Bounds on ground-state correlations in the ionic t–V model on a chain with four-rings, 7-rings and four sites per cell at n = 1/2

Spinless fermions move on an infinite one-dimensional lattice with sites A, B, C and D in each cell. Each cell's bonds, with the far end's cell offset in brackets, are of four types:
  α: A–B
  β: A–C, B–D
  γ: B–C(1), D–A(1)
  δ: C–D(1)
Each site has three bonds.

  H = Σ_bonds [−t T_ij + V q_i q_j] + Σ_sites ε q_i,

with T_ij = c†_i c_j + h.c. and q_i = n_i − ½. Here t = 1 and V = 0.5; ε = 1 on A and B; ε = −1 on C and D. There are n = 1/2 fermions per site, or 2 per cell, and e is the ground-state energy per site. What can be proved about ⟨q(A0)⟩ and ⟨T(A0,B0)⟩ and about other local means, in any ground state averaged over the translations and point symmetries of H? Sites are named by position, so B1 is site B of cell 1.

Bounds and proved ranges are rounded outwards (lower ends down, upper ends up). Percentages and ratios come from the printed numbers.

The state's expectation values (moments) have the given density, and obey four more kinds of constraint. Minimizing and maximizing a mean over all symmetric moments that do so is a semidefinite program, whose dual certifies the range.

Positivity: ⟨O†O⟩ ≥ 0 for every O on one bond, and for all linear combinations of the following. Operators are taken from windows: those of radius 0 to 3, counted in bonds, around the sites A0 B0 hold 2, 6, 12 and 20 sites. The largest supplies c_i. That of radius 2 supplies n_i; c†_i c_j; c_i c_j; q_i c_j. Here a pair i, j is a bond. Adjoints are included. Positivity is also imposed for all O on the sites B0 D0 A1 B1 C1 D2. These involve 770 moments and give e ≥ −0.9157.

Energy: a ground state lies below every trial state. Uncorrelated sites, filled at random so as to minimize just the on-site terms, have energy −0.5625. A Hartree–Fock state with about equal densities on equivalent sites gives e ≤ −0.9022. Matrix-product states of bond dimension 16 and 40 give e ≤ −0.9023 and −0.9027. So the moments' energy is held below −0.9027.

Stationarity: ⟨[H, O]⟩ = 0 for every number-conserving O. A search among O of low degree gave 23 independent equations with no new moments, raising the bound to −0.9155. Examples follow.
O = c†_i c_j − h.c., with i = C1, j = B0, gives after merging equivalent terms
  −2⟨q(A0)⟩ + 2⟨q(D0)⟩ + ⟨T(A0,C1)⟩ − ⟨T(B0,A1)⟩ − 2⟨T(B0,C1)⟩ + ⟨T(D0,C1)⟩ − ⟨T(B0,D2)⟩ − 0.5⟨q(A0) T(B0,C1)⟩ − 0.5⟨q(D0) T(B0,C1)⟩ + 0.5⟨q(A1) T(B0,C1)⟩ + 0.5⟨q(D2) T(B0,C1)⟩ = 0.
From the best trial state's unrounded means these terms are about 0.65, 0.65, 0.05, −0.28, −0.77, −0.29, 0.05, 0.07, −0.10, −0.10 and 0.07, which cancel to two decimals. Without stationarity, the moments found at the lowest and highest ⟨q(A0)⟩ make it 0.25 and −0.29.
O = c†_i c_j − h.c., with i = C1, j = A1, gives after merging equivalent terms
  −2⟨q(A1)⟩ + 2⟨q(C1)⟩ − 2⟨T(A1,C1)⟩ + ⟨T(B1,C1)⟩ − ⟨T(A1,D2)⟩ − ⟨T(B0,A1)⟩ + ⟨T(D0,C1)⟩ − 0.5⟨q(B1) T(A1,C1)⟩ + 0.5⟨q(D2) T(A1,C1)⟩ + 0.5⟨q(B0) T(A1,C1)⟩ − 0.5⟨q(D0) T(A1,C1)⟩ = 0.
From the best trial state's unrounded means these terms are about 0.653, 0.653, −0.964, 0.146, 0.120, −0.280, −0.290, 0.087, 0.086, −0.105 and −0.106, which cancel to three decimals. Without stationarity, the moments found at the lowest and highest ⟨q(A0)⟩ make it 0.26 and −0.27.

Stability: the state is a ground state of H − μN for some chemical potential μ, so ⟨O†[H − μN, O]⟩ ≥ 0. This is imposed for linear combinations of one-site operators from the window of radius 2. Since μ is unknown, they have to conserve N. For Hermitian O it is the sum rule ⟨[O, [H, O]]⟩ ≥ 0:
  O = q(A1) gives ⟨T(A1,B1)⟩ + ⟨T(A1,C1)⟩ + ⟨T(D0,A1)⟩ ≥ 0.

The table has the proved ranges as constraints are added, and then as some are weakened again.
constraints | ⟨q(A0)⟩ | ⟨T(A0,B0)⟩ | seconds
single bonds and energy | −0.472 to 0.276 | −1.000 to 1.000 | 0.1
positivity and energy | −0.357 to −0.138 | 0.101 to 0.547 | 3
+ stationarity | −0.335 to −0.159 | 0.157 to 0.483 | 3
+ stability | −0.335 to −0.159 | 0.157 to 0.483 | 3
no energy ceiling | −0.345 to 0.276 | −0.159 to 0.930 | 3
no energy ceiling and no stability | −0.345 to 0.329 | −0.922 to 0.932 | 3
For ⟨q(A0)⟩, stationarity narrows the range by 20%. With no ceiling it is 3.5 times as wide, and there stability cuts 7.9% of the range. For ⟨T(A0,B0)⟩, stationarity narrows the range by 27%. With no ceiling it is 3.3 times as wide, and there stability cuts 41% of the range.

With all constraints, the proved ranges are these, beside uncertified values.
mean | bonds apart | proved range | best trial state | mean field
⟨q(A0)⟩ | 0 | −0.335 to −0.159 | −0.326 | −0.328
⟨q(C0)⟩ | 0 | 0.159 to 0.335 | 0.326 | 0.328
⟨T(A0,B0)⟩ | 1 | 0.157 to 0.483 | 0.183 | 0.179
⟨T(B0,C1)⟩ | 1 | 0.293 to 0.575 | 0.385 | 0.392
⟨T(A0,C0)⟩ | 1 | 0.287 to 0.568 | 0.482 | 0.476
⟨T(C0,D1)⟩ | 1 | 0.148 to 0.510 | 0.174 | 0.170
⟨T(B0,A1)⟩ | 2 | −0.014 to 0.315 | 0.280 | 0.282
⟨T(A0,D0)⟩ | 2 | −0.030 to 0.218 | 0.146 | 0.140
⟨T(B0,D2)⟩ | 2 | −0.227 to 0.043 | −0.050 | −0.054
⟨T(A0,D1)⟩ | 2 | −0.213 to 0.047 | −0.120 | −0.115
⟨q(A0) q(C0)⟩ | 1 | −0.177 to −0.073 | −0.165 | −0.164
⟨q(C0) q(D1)⟩ | 1 | −0.060 to 0.112 | 0.096 | 0.101
⟨q(A0) q(B0)⟩ | 1 | −0.062 to 0.111 | 0.096 | 0.100
⟨q(B0) q(C1)⟩ | 1 | −0.177 to −0.075 | −0.145 | −0.146
⟨q(A0) q(D1)⟩ | 2 | −0.139 to 0.022 | −0.109 | −0.111

The ranges prove, for instance, ⟨q(C0)⟩ > ⟨q(A0)⟩, ⟨q(C0) q(D1)⟩ > ⟨q(A0) q(C0)⟩, ⟨q(C0) q(D1)⟩ > ⟨q(B0) q(C1)⟩ and ⟨q(A0) q(B0)⟩ > ⟨q(A0) q(C0)⟩. They exclude none of the mean-field values. The energy itself is known to 3.8% of the 0.3402 gained over the uncorrelated sites: −0.9155 ≤ e ≤ −0.9027.